Foreseeing from small pieces where a 2-RDM bound needs help: three Si–H σ bonds and two lone pairs of fluorosilane with its Si–H3, Si–H4 and Si–H5 bonds stretched to 1.95 Å

Fluorosilane (FH₃Si, SMILES F[SiH3]), with its Si–H3, Si–H4 and Si–H5 bonds stretched from 1.45 to 1.95 Å. Its heavy atoms lie along y. We keep 10 electrons in 8 localized RHF/cc-pVDZ orbitals, and freeze the other 16. Filled in the mean field: 1 = px(F), 2 = pz(F), 3 = σ(Si–H3), 4 = σ(Si–H4), 5 = σ(Si–H5). Empty: 6 = σ*(Si–H3), 7 = σ*(Si–H4), 8 = σ*(Si–H5).

H = Σ h_pq E_pq + ½ Σ (pq|rs)(E_pq E_rs − δ_qr E_ps), where E_pq = a_p†a_q + b_p†b_q, and a and b annihilate up and down electrons. Our bounds are for this finite model, defined by these rounded integrals, with h_pq = h_qp, (pq|rs) = (qp|rs) = (rs|pq) and all others zero. Repulsion integrals under 15 were replaced by their mean field. All energies are in millihartree.
h11 = −4336, h22 = −4336, h33 = −2780, h44 = −2780, h55 = −2780, h66 = −2570, h77 = −2570, h88 = −2553, h13 = −20, h14 = −20, h15 = 39, h16 = 114, h17 = 114, h18 = −190, h23 = −34, h24 = 34, h26 = 165, h27 = −165, h34 = −61, h35 = −61, h36 = −279, h37 = −37, h38 = −37, h45 = −61, h46 = −37, h47 = −279, h48 = −37, h56 = −37, h57 = −37, h58 = −279, h67 = 39, h68 = 37, h78 = 37
(11|11) = 854, (11|22) = 771, (11|33) = 218, (11|44) = 218, (11|55) = 221, (11|66) = 257, (11|77) = 257, (11|88) = 262, (22|22) = 854, (22|33) = 220, (22|44) = 220, (22|55) = 217, (22|66) = 260, (22|77) = 260, (22|88) = 255, (33|33) = 494, (33|44) = 228, (33|55) = 228, (33|66) = 443, (33|77) = 249, (33|88) = 249, (44|44) = 494, (44|55) = 228, (44|66) = 249, (44|77) = 443, (44|88) = 249, (55|55) = 494, (55|66) = 249, (55|77) = 249, (55|88) = 443, (66|66) = 434, (66|77) = 267, (66|88) = 267, (77|77) = 434, (77|88) = 267, (88|88) = 434
(12|12) = 42, (18|18) = 17, (36|36) = 119, (37|37) = 15, (38|38) = 15, (46|46) = 15, (47|47) = 119, (48|48) = 15, (56|56) = 15, (57|57) = 15, (58|58) = 119, (67|67) = 17, (68|68) = 17, (78|78) = 17
(11|16) = −42, (11|17) = −42, (11|18) = 84, (11|26) = −63, (11|27) = 63, (11|36) = 39, (11|47) = 39, (11|58) = 39, (11|68) = −16, (11|78) = −16, (22|16) = −36, (22|17) = −36, (22|18) = 73, (22|26) = −72, (22|27) = 72, (22|36) = 39, (22|47) = 39, (22|58) = 39, (22|67) = −18, (33|26) = 17, (33|36) = −51, (33|37) = −19, (33|38) = −19, (33|46) = 36, (33|47) = 44, (33|56) = 36, (33|58) = 44, (33|78) = −25, (44|27) = −17, (44|36) = 44, (44|37) = 36, (44|46) = −19, (44|47) = −51, (44|48) = −19, (44|57) = 36, (44|58) = 44, (44|68) = −25, (55|18) = −19, (55|36) = 44, (55|38) = 36, (55|47) = 44, (55|48) = 36, (55|56) = −19, (55|57) = −19, (55|58) = −51, (55|67) = −25, (66|36) = −46, (66|46) = 27, (66|47) = 48, (66|56) = 27, (66|58) = 48, (66|78) = −18, (77|36) = 48, (77|37) = 27, (77|47) = −46, (77|57) = 27, (77|58) = 48, (77|68) = −18, (88|18) = −15, (88|36) = 48, (88|38) = 27, (88|47) = 48, (88|48) = 27, (88|58) = −46, (88|67) = −18
(34|36) = 17, (34|47) = 17, (35|36) = 17, (35|58) = 17, (45|47) = 17, (45|58) = 17

We want to raise a lower bound on the energy E of the lowest singlet. In a large molecule, trying every condition would be too slow. Can small pieces of it, as in the method of increments, tell us which to add? The variational 2-RDM (two-electron reduced density matrix) lower bound, or bootstrap, is a semidefinite program. Its unknowns are the one- and two-body moments (expectation values), and it minimizes ⟨H⟩ under conditions that the true state meets. The moments that it finds, the minimizer, need not be those of any state. They can be taken real, and averaged over spin rotations. We start with the sum rules ⟨N⟩ = 10, ⟨E_pq N⟩ = 10⟨E_pq⟩ and ⟨S²⟩ = 0, and with ⟨O†O⟩ ≥ 0 for every O that removes two electrons (the P condition), adds two (Q) or moves one (G). At each step we try several further conditions, and keep the cheapest that gains at least half as much as the best.

For orbital 1, say, α1 = a1†a1, β1 = b1†b1, α1′ = 1 − α1, n1 = E11, and m1 = 2 − n1. A configuration lists the number of electrons in each orbital. The upper bound comes from a trial state, here the lowest singlet eigenvector, at −19898.253. Its main configurations, with their weights rounded down, are 22222000 92.8%, 22022200 2.2%, 22202020 2.2%, 22220002 2.2%, 22002220 0.05%, 22020202 0.05%. Numbers are computed in floating point unless they are called proved. Proved bounds are rounded outwards. Unproved energies and gains can be off by 1 in their last digit, as we round them so that they add up. Working uses the printed numbers, an expectation value given without working uses the unrounded moments, and a 0 may be a small number rounded.

We group each empty orbital with the filled one with which it has the largest exchange integral (pq|pq), which gives {1}, {2}, {3,6}, {4,7} and {5,8}. A piece is a few of these groups, with the other orbitals frozen at their mean-field occupations. P, Q and G are exact for two electrons or two holes, so the error starts with pairs of groups. We compare them with the lowest singlet of each such piece that has two to four empty orbitals.
piece | filled orbitals | gap
{3,4,6,7} | σ(Si–H3) and σ(Si–H4) | 0.460
{3,5,6,8} | σ(Si–H3) and σ(Si–H5) | 0.452
{4,5,7,8} | σ(Si–H4) and σ(Si–H5) | 0.452
If these errors simply added, the whole bound's would be 1.364.

Step 1. P, Q and G give −19900.822, which leaves a gap of 2.569. We show a few of the moments, rounded, in units of 10⁻⁴. We mostly pick ones that differ a lot from the trial state's, or that a test below depends on.
moment | meaning | trial state | minimizer
m3n8 | holes in σ(Si–H3) times electrons in σ*(Si–H5) | 37 | 264
n6n7 | electrons in σ*(Si–H3) times electrons in σ*(Si–H4) | 27 | 249
n6n8 | electrons in σ*(Si–H3) times electrons in σ*(Si–H5) | 27 | 252
n7n8 | electrons in σ*(Si–H4) times electrons in σ*(Si–H5) | 27 | 252
E63² | a pair from σ(Si–H3) to σ*(Si–H3) | −3004 | −3084
E74² | a pair from σ(Si–H4) to σ*(Si–H4) | −3004 | −3084
E87m3 | an electron from σ*(Si–H4) to σ*(Si–H5), times holes in σ(Si–H3) | 8 | −158
Against the trial state, the minimizer changes the terms of H that move no electrons by +6.26. Among the others, it saves most on moving a pair from σ(Si–H3) to σ*(Si–H3) (−0.95), then a pair from σ(Si–H4) to σ*(Si–H4) (−0.95), then a pair from σ(Si–H5) to σ*(Si–H5) (−0.93).
With K = n6 + n7 + n8 electrons excited, ⟨K(K − 1)⟩/⟨K⟩ would be 1 for double excitations alone. It is 1.09 in the trial state and 1.90 in the minimizer, whose excitations come in larger bunches.

To find the numbered tests, we scan thousands of simple inequalities at the minimizer, and pick a few that it breaks, favouring short ones with a large estimated gain.

Erdahl's T1 condition is ⟨O†O + OO†⟩ ≥ 0 for any sum O of products of three annihilators. The three-body terms cancel.
(1) This tests the amplitude for moving an electron from σ*(Si–H3) to σ*(Si–H5) with the T1 operators u = b3a6a7, v = b3a6a8 and w = b3a7a8, writing (u,v) for ⟨u†v + vu†⟩.
(u,u) = ⟨β3α6α7 + β3′α6′α7′⟩ = ⟨β3′ − β3′α6 − β3′α7 + α6α7⟩ = 268 − 257 − 65 + 60 = 6
(v,v) = ⟨β3α6α8 + β3′α6′α8′⟩ = ⟨β3′ − β3′α6 − β3′α8 + α6α8⟩ = 268 − 257 − 66 + 61 = 6
(w,w) = ⟨β3α7α8 + β3′α7′α8′⟩ = ⟨β3′ − β3′α7 − β3′α8 + α7α8⟩ = 268 − 65 − 66 + 61 = 198
(u,v) = ⟨−a8†a7β3′ + a8†a7α6⟩ = −(−41) + (−41) = 0
(u,w) = ⟨a8†a6β3′ − a8†a6α7⟩ = 18 − (−41) = 59
(v,w) = ⟨−a7†a6β3′ + a7†a6α8⟩ = −19 + (−40) = −59
For O = 2u − 2v − w, (O,O) = 4(6) + 4(6) + 198 − 8(0) − 4(59) + 4(−59) = −226, which is impossible. The trial state gives 154.

T2 is like T1, but for products of a creator followed by two annihilators. Braces limit O to some orbitals. Doublet or quartet limits O to that spin. We can ask that a few orbitals have a positive reduced density matrix, with only the electron numbers and spins that the other orbitals can complete. Its higher moments are new unknowns, shared with any other condition on those orbitals.
A condition's cost is its number of Lagrange multipliers: one for an equation or inequality, and r(r + 1)/2 for each spin block with r rows, which makes 6304 for P, Q and G. Its gain is the rise in the bound when we add it and solve again. Its gain in its piece is defined in the same way, for the piece made of its own orbitals, with the conditions kept so far that lie there.
condition | cost | gain in its piece | gain
T1 on {3,5,6,8} | 220 | 0.444 | 0.276
T1 on {4,5,7,8} | 220 | 0.444 | 0.276
quartet T2 on {3,4,6,7} | 300 | 0.452 | 0.351
density matrix of {3,4,6,7} | 902 | 0.460 | 0.529
density matrix of {3,5,6,8} | 902 | 0.452 | 0.516
density matrix of {4,5,7,8} | 902 | 0.452 | 0.516
We keep T1 on {3,5,6,8}, and the gap falls to 2.293.

Step 2.
moment | meaning | trial state | minimizer
m5n7 | holes in σ(Si–H5) times electrons in σ*(Si–H4) | 37 | 288
n6n7 | electrons in σ*(Si–H3) times electrons in σ*(Si–H4) | 27 | 276
n7n8 | electrons in σ*(Si–H4) times electrons in σ*(Si–H5) | 27 | 280
E74² | a pair from σ(Si–H4) to σ*(Si–H4) | −3004 | −3080
E76m5 | an electron from σ*(Si–H3) to σ*(Si–H4), times holes in σ(Si–H5) | 8 | −149
⟨K(K − 1)⟩/⟨K⟩ is 1.87, against 1.09 in the trial state.

The negative eigenvalues of the whole T1 matrix, over spin orbitals, add up to −1886 in those units, with most weight on products of the orbitals 458 (7%), 346 (7%), 367 (7%) and 578 (7%). Those of T2 add up to −7874, led by 7†47 (3%), 4†36 (2%), 7†58 (2%) and 4†58 (2%).

(2) This tests the amplitude for moving an electron from σ*(Si–H3) to σ*(Si–H5) with the T1 operators u = b5a6a8, v = b5a7a8 and w = b5a6a7.
(u,u) = ⟨β5α6α8 + β5′α6′α8′⟩ = ⟨β5′ − β5′α6 − β5′α8 + α6α8⟩ = 264 − 45 − 253 + 40 = 6
(v,v) = ⟨β5α7α8 + β5′α7′α8′⟩ = ⟨β5′ − β5′α7 − β5′α8 + α7α8⟩ = 264 − 72 − 253 + 68 = 7
(w,w) = ⟨β5α6α7 + β5′α6′α7′⟩ = ⟨β5′ − β5′α6 − β5′α7 + α6α7⟩ = 264 − 45 − 72 + 67 = 214
(u,v) = ⟨−a7†a6β5′ + a7†a6α8⟩ = −(−39) + (−38) = 1
(u,w) = ⟨−a8†a7β5′ + a8†a7α6⟩ = −18 + (−39) = −57
(v,w) = ⟨a8†a6β5′ − a8†a6α7⟩ = 18 − (−46) = 64
For O = 2u − 2v + w, (O,O) = 4(6) + 4(7) + 214 − 8(1) + 4(−57) − 4(64) = −226, which is impossible. The trial state gives 156.

T2′ extends T2 by letting each of its two squares add its own single annihilators, on any of the same orbitals, to O.
condition | cost | gain in its piece | gain
quartet T2 on {3,4,6,7} | 300 | 0.452 | 0.391
T1 on {2,3,4,6,7} | 875 | 0.461 | 0.368
density matrix of {3,4,6,7} | 902 | 0.460 | 0.594
density matrix of {4,5,7,8} | 902 | 0.452 | 0.576
quartet T2 on {2,3,4,6,7} | 1275 | 0.463 | 0.405
T2′ on {3,4,6,7} | 2928 | 0.460 | 0.474
T2′ on {3,5,6,8} | 2928 | 0.008 | 0.126
T2′ on {4,5,7,8} | 2928 | 0.452 | 0.457
We keep quartet T2 on {3,4,6,7}, and the gap falls to 1.902.

Step 3.
moment | meaning | trial state | minimizer
m4m5 | holes in σ(Si–H4) times holes in σ(Si–H5) | 29 | 301
m5n6 | holes in σ(Si–H5) times electrons in σ*(Si–H3) | 37 | 201
m5n7 | holes in σ(Si–H5) times electrons in σ*(Si–H4) | 37 | 315
n7n8 | electrons in σ*(Si–H4) times electrons in σ*(Si–H5) | 27 | 298
E85² | a pair from σ(Si–H5) to σ*(Si–H5) | −3002 | −3072
⟨K(K − 1)⟩/⟨K⟩ is 1.81, against 1.09 in the trial state.

(3) This tests the amplitude for moving an electron from σ*(Si–H3) to σ*(Si–H5) with the T1 operators u = a5a6a8, v = a5a7a8 and w = a5a6a7.
(u,u) = ⟨α5α6α8 + α5′α6′α8′⟩ = ⟨α5′ − α5′α6 − α5′α8 + α6α8⟩ = 265 − 51 − 254 + 45 = 5
(v,v) = ⟨α5α7α8 + α5′α7′α8′⟩ = ⟨α5′ − α5′α7 − α5′α8 + α7α8⟩ = 265 − 79 − 254 + 73 = 5
(w,w) = ⟨α5α6α7 + α5′α6′α7′⟩ = ⟨α5′ − α5′α6 − α5′α7 + α6α7⟩ = 265 − 51 − 79 + 44 = 179
(u,v) = ⟨−a7†a6α5′ + a7†a6α8⟩ = −(−35) + (−36) = −1
(u,w) = ⟨−a8†a7α5′ + a8†a7α6⟩ = −21 + (−36) = −57
(v,w) = ⟨a8†a6α5′ − a8†a6α7⟩ = 19 − (−41) = 60
For O = 2u − 2v + w, (O,O) = 4(5) + 4(5) + 179 − 8(−1) + 4(−57) − 4(60) = −241, which is impossible. The trial state gives 155.

From here on, if no candidate gains much, we also try T2′ on one or two pieces of three groups, which we pick by an estimate on the whole molecule.
condition | cost | gain in its piece | gain
quartet T2 on {4,5,7,8} | 300 | 0.444 | 0.419
density matrix of {3,4,6,7} | 902 | 0.008 | 0.203
quartet T2 on {1,3,5,6,8} | 1275 | 0.064 | 0.094
quartet T2 on {1,4,5,7,8} | 1275 | 0.471 | 0.432
We keep quartet T2 on {4,5,7,8}, and the gap falls to 1.483.

Step 4.
moment | meaning | trial state | minimizer
m3m5 | holes in σ(Si–H3) times holes in σ(Si–H5) | 29 | 193
m3n8 | holes in σ(Si–H3) times electrons in σ*(Si–H5) | 37 | 200
n6n8 | electrons in σ*(Si–H3) times electrons in σ*(Si–H5) | 27 | 188
E63² | a pair from σ(Si–H3) to σ*(Si–H3) | −3004 | −3054
E87m3 | an electron from σ*(Si–H4) to σ*(Si–H5), times holes in σ(Si–H3) | 8 | −113
Against the trial state, the minimizer changes the terms of H that move no electrons by +4.34. Among the others, it saves most on moving a pair from σ(Si–H3) to σ*(Si–H3) (−0.59), then a pair from σ(Si–H5) to σ*(Si–H5) (−0.56), then a pair from σ(Si–H4) to σ*(Si–H4) (−0.51).
⟨K(K − 1)⟩/⟨K⟩ is 1.64, against 1.09 in the trial state.

The negative eigenvalues of T1 add up to −1015, led by 457 (8%), 347 (8%), 458 (8%) and 346 (7%). Those of T2 add up to −4126, led by 8†47 (3%), 6†47 (3%), 7†58 (3%) and 7†78 (3%).

(4) This tests the amplitude for moving an electron from σ*(Si–H3) to σ*(Si–H5) with the T1 operators u = a3a6a7, v = a3a6a8 and w = a3a7a8.
(u,u) = ⟨α3α6α7 + α3′α6′α7′⟩ = ⟨α3′ − α3′α6 − α3′α7 + α6α7⟩ = 261 − 250 − 46 + 41 = 6
(v,v) = ⟨α3α6α8 + α3′α6′α8′⟩ = ⟨α3′ − α3′α6 − α3′α8 + α6α8⟩ = 261 − 250 − 50 + 44 = 5
(w,w) = ⟨α3α7α8 + α3′α7′α8′⟩ = ⟨α3′ − α3′α7 − α3′α8 + α7α8⟩ = 261 − 46 − 50 + 42 = 207
(u,v) = ⟨−a8†a7α3′ + a8†a7α6⟩ = −(−28) + (−30) = −2
(u,w) = ⟨a8†a6α3′ − a8†a6α7⟩ = 21 − (−30) = 51
(v,w) = ⟨−a7†a6α3′ + a7†a6α8⟩ = −21 + (−29) = −50
For O = 3u − 3v − w, (O,O) = 9(6) + 9(5) + 207 − 18(−2) − 6(51) + 6(−50) = −264, which is impossible. The trial state gives 143.

condition | cost | gain in its piece | gain
density matrix of {4,5,7,8} | 902 | 0.008 | 0.190
quartet T2 on {1,4,5,7,8} | 1275 | 0.044 | 0.013
T1 on {3,4,5,6,7,8} | 2695 | 1.024 | 0.979
T2′ on {3,4,6,7} | 2928 | 0.008 | 0.080
T2′ on {3,5,6,8} | 2928 | 0.008 | 0.165
T2′ on {1,3,5,6,8} | 10455 | 0.076 | 0.194
The last addition has cut the gain of quartet T2 on {1,4,5,7,8} from 0.432 to 0.013. We keep T1 on {3,4,5,6,7,8}, and the gap falls to 0.504.

Step 5.
moment | meaning | trial state | minimizer
n6n7 | electrons in σ*(Si–H3) times electrons in σ*(Si–H4) | 27 | 73
n6n8 | electrons in σ*(Si–H3) times electrons in σ*(Si–H5) | 27 | 74
n7n8 | electrons in σ*(Si–H4) times electrons in σ*(Si–H5) | 27 | 73
E63² | a pair from σ(Si–H3) to σ*(Si–H3) | −3004 | −3022
E74² | a pair from σ(Si–H4) to σ*(Si–H4) | −3004 | −3022
⟨K(K − 1)⟩/⟨K⟩ is 1.27, against 1.09 in the trial state.

condition | cost | gain in its piece | gain
T1 on {3,4,6,7} | 220 | 0.000 | 0.000
T1 on {4,5,7,8} | 220 | 0.000 | 0.000
quartet T2 on {3,5,6,8} | 300 | 0.000 | 0.002
quartet T2 on {1,3,4,6,7} | 1275 | 0.009 | 0.000
T2′ on {1,3,5,6,8} | 10455 | 0.076 | 0.008
T2′ on {1,4,5,7,8} | 10455 | 0.055 | 0.007
T2′ on {2,3,4,6,7} | 10455 | 0.037 | 0.002
T2′ on {3,4,5,6,7,8} | 30201 | 0.225 | 0.368
We keep T2′ on {3,4,5,6,7,8}, and the gap falls to 0.136.

At four of the five steps, a condition with the largest gain in its piece also gained most in the whole. These five additions cost 33716. Leaving out each addition in turn would lose 0.000, 0.000, 0.000, 0.000 and 0.368. So T1 on {3,4,5,6,7,8}, for one, could now be dropped. For comparison, P, Q and G would leave 0.316 with all of T1 at a cost of 15792, or 0.019 with all of T2′ at a cost of 164856.

For the conditions that we kept, the Lagrange multipliers write H as a constant plus terms with nonnegative expectation values (a sum-of-squares certificate, too long to print). Rounding them and the trial state, checking in exact arithmetic and rounding the result outwards proves −19898.390 ≤ E ≤ −19898.253.
Evaluating the certificate in the trial state shows where the remaining gap is, rounded so as to add up: 0.013 in P, 0.021 in Q, 0.027 in G and 0.075 in T2′ on {3,4,5,6,7,8}. The other conditions have under 0.001 each.